Resonant atoms and molecules on the square lattice at filling 2

Each site of the infinite square lattice holds any number of atoms a and molecules b, with n = n_a + 2n_b. A site has 4 neighbours.
H = −Σ_⟨ij⟩ K_ij + Σ u_i, with K_ij = a_i†a_j + ½b_i†b_j + h.c. and u = 5n(n − 1) − 5n_b − (5/2)(b†a² + h.c.).
Bound e, the lowest energy per site at mean density ⟨n⟩ = 2.

Bounds and percentage ranges are rounded outwards (lower ends down, upper ends up). Gaps and other percentages come from the printed numbers.

Anderson's bound writes H as a sum of overlapping cluster Hamiltonians h, each at least its lowest level. A chemical potential handles the density: replacing u by v = u − 6n shifts e by −12. Each h conserves N = Σ n, so small N can be diagonalized (levels at or near the minimum are rounded down, to certified floors). For the tail of large N, h is bounded by a sum of one-site floors, since ±K_ij ≤ n_i + n_j, and b†a² + h.c. ≤ 4n_b + ¼n_a(n_a − 1) gives u ≥ −(95/8)n + (35/8)n².
A bond has h = −K₁₂ + ¼(v₁ + v₂). For N = 0…8 the lowest levels are 0, −2.5, −4.209, −5.032, −5.0714, −3.564, −0.959, 2.788, 7.664. For whole n the floor is 1.09375n² − 5.46875n ≥ 5n − 25 on each end, so h ≥ 5N − 50, which is at least −5 from N = 9 on. So e ≥ 12 + 2 × (−5.0714) ≥ 1.857.

Trial states bound e from above. The best Gutzwiller product of one-site states that was found has n = 2. On-site energy 3.17 and hopping 0 give e ≤ 3.170. Products of clusters of 2 sites, holding 1/4 of the bonds, give 3.118. Those of 3 sites, holding 1/3 of the bonds, give 3.099. A pair gas starts from n = 2 everywhere, each site in its lowest state, with energy 3.17. Exciting a bond to the normalized first-order correction to its two sites costs Δ = 16.45, with matrix element τ = 1.278. Let ψ be the square root of a distribution that excites disjoint bonds with weight y² each, y = 0.075. As ψ ≥ 0 and no off-diagonal element of H is positive, other hops can be dropped, and a bond that is excited with probability w adds at most w(Δ − 2τ/y). The monomer–dimer recursion gives w ≥ 0.005413. With 2 bonds per site that adds at most −0.190, so e ≤ 2.980.

In the table, a cluster's bonds first have equal weights within a class, each with its share of its ends. Then each u, n and bond gets its own weight. The chemical potential is optimized for every entry. Sectors up to the listed N are certified one by one, on symmetric states, which hold the lowest level by Perron–Frobenius. A star is all the bonds at one site. An asterisk means that the tail's floor is reached, so a higher N could do better. Gaps from the reweighted bounds to 2.980 are relative to T = 0.369, the size of the retained hopping energy in the pair gas.
clusters | sites | N ≤ | states in the largest sector | e ≥ (equal) | e ≥ (reweighted) | gap | seconds
bonds | 2 | 18 | 195 | 1.857 | 1.857 | 304% | 0.1
pairs of adjacent bonds | 3 | 17 | 2374 | 2.265 | 2.293 | 186% | 1
4-rings | 4 | 18 | 7212 | 2.468 | 2.468 | 139% | 0.9
stars | 5 | 23 | 94463 | 2.393* | 2.558* | 114% | 31

For the stars, leaving the weights of n or of u unoptimized gives 2.549 or 2.476. With all weights free, also making equivalent sites agree on every P(n) up to n = 5 gives 2.662. Thus 2.662 ≤ e ≤ 2.980, and the Gutzwiller bound is too high by 51% to 138% of T.

With the hopping scaled by s, using reweighted 4-rings:
s | e ≥ | Gutzwiller e ≤
1/4 | 3.144 | 3.170
1/2 | 3.057 | 3.170
3/4 | 2.874 | 3.170
5/4 | 1.597 | 2.446
3/2 | 0.317 | 1.228
2 | −2.772 | −1.726
As e is concave in s, the true hopping energy at s = 1 is at least (0.317 − 2.98)/0.5 = −5.326 and at most (2.98 − 3.144)/0.75 < −0.218.